Two strictly correlated electrons in a triple dot

In the continuous plane, the density ρ is a sum of normalized Gaussians ∝ exp(−a|r − R|²) with centres R on the z axis: weight 0.25 with a = 1 at z = 0, weight 1.5 with a = 1 at z = 2.5 and weight 0.25 with a = 2 at z = 6.5. At distance d the two electrons repel with 1/d. V is the least mean repulsion of any plan, a joint distribution of their positions with density ρ.

Bounds on V are rounded outwards (lower ones down, upper ones up). Percentages come from the printed numbers.

Let s be the distance from the z axis. Each electron has ⟨z⟩ = 2.688, a variance of 3.21 in z, and ⟨s²⟩ = 0.469. The mean d² is at most about 4(3.21 + 0.469), which would need a fixed centre of mass. As 1/d is falling and convex in d², V ≥ 0.260, which misses by 29% of V (in percentages, the best upper bound below stands for V). Independent electrons would repel by 0.889 (uncertified).

Putting them on opposite sides of the axis keeps ρ and maximizes d² = (z − z′)² + (s + s′)², which leaves a transport problem in the half-plane of (z, s). On a mesh, a plan that pairs cells gives an upper bound. A bilinear Kantorovich potential with u(r) + u(r′) ≤ 1/d everywhere gives V ≥ ∫ρu. Both allow for the curvature of 1/d, at most 2/d³, inside the cells, and for the density beyond the mesh.
cells | V ≥ | V ≤ | gap/V | time
18×6 | 0.325 | 0.377 | 14% | 0.2 s
30×10 | 0.3589 | 0.3708 | 3.2% | 0.5 s
48×16 | 0.3657 | 0.3692 | 0.95% | 2 s
72×24 | 0.36733 | 0.36864 | 0.36% | 18 s
108×36 | 0.36787 | 0.36841 | 0.15% | 250 s

Moving the dots, with their shapes fixed (72×24 cells):
centres | V ≥ | V ≤
0, 0.625, 1.625 | 0.5351 | 0.5373
0, 1.25, 3.25 | 0.4585 | 0.4601
0, 3.75, 9.75 | 0.3236 | 0.3251

The rest is uncertified, from the finest mesh. For an electron at a given z, the table has the density per unit length, the mean number to its left, its partner's mean position and distance, u on and off the axis, and half the Hartree potential on the axis, which an independent partner would give. Only the potentials' slopes are comparable.
z | per length | number to the left | partner's z | distance | u, s = 0 | u, s = 0.5 | ½v_H
0 | 0.14 | 0.13 | 2.8 | 3.0 | 0.011 | 0.003 | 0.56
1 | 0.14 | 0.26 | 3.1 | 2.4 | 0.157 | 0.140 | 0.75
2 | 0.66 | 0.61 | 4.4 | 3.0 | 0.334 | 0.320 | 1.27
3 | 0.66 | 1.39 | 1.1 | 2.5 | 0.322 | 0.303 | 1.26
4 | 0.09 | 1.72 | 1.8 | 2.4 | 0.132 | 0.117 | 0.66
5 | 0.004 | 1.75 | 1.9 | 3.2 | −0.008 | −0.013 | 0.43
6 | 0.12 | 1.79 | 2.0 | 4.0 | −0.084 | −0.087 | 0.49
7 | 0.12 | 1.96 | 2.4 | 4.6 | −0.138 | −0.140 | 0.43

The plan has a correlation coefficient of −0.23 along the axis and −0.79 across it. Its mean d² is 9.568, against the limit of 14.7, and d has mean 2.955 and spread 0.91. With 0.30 electrons below z = 1.25, both lie on one side of it with probability 0.70; the least possible is 0.70, and independence gives 0.75.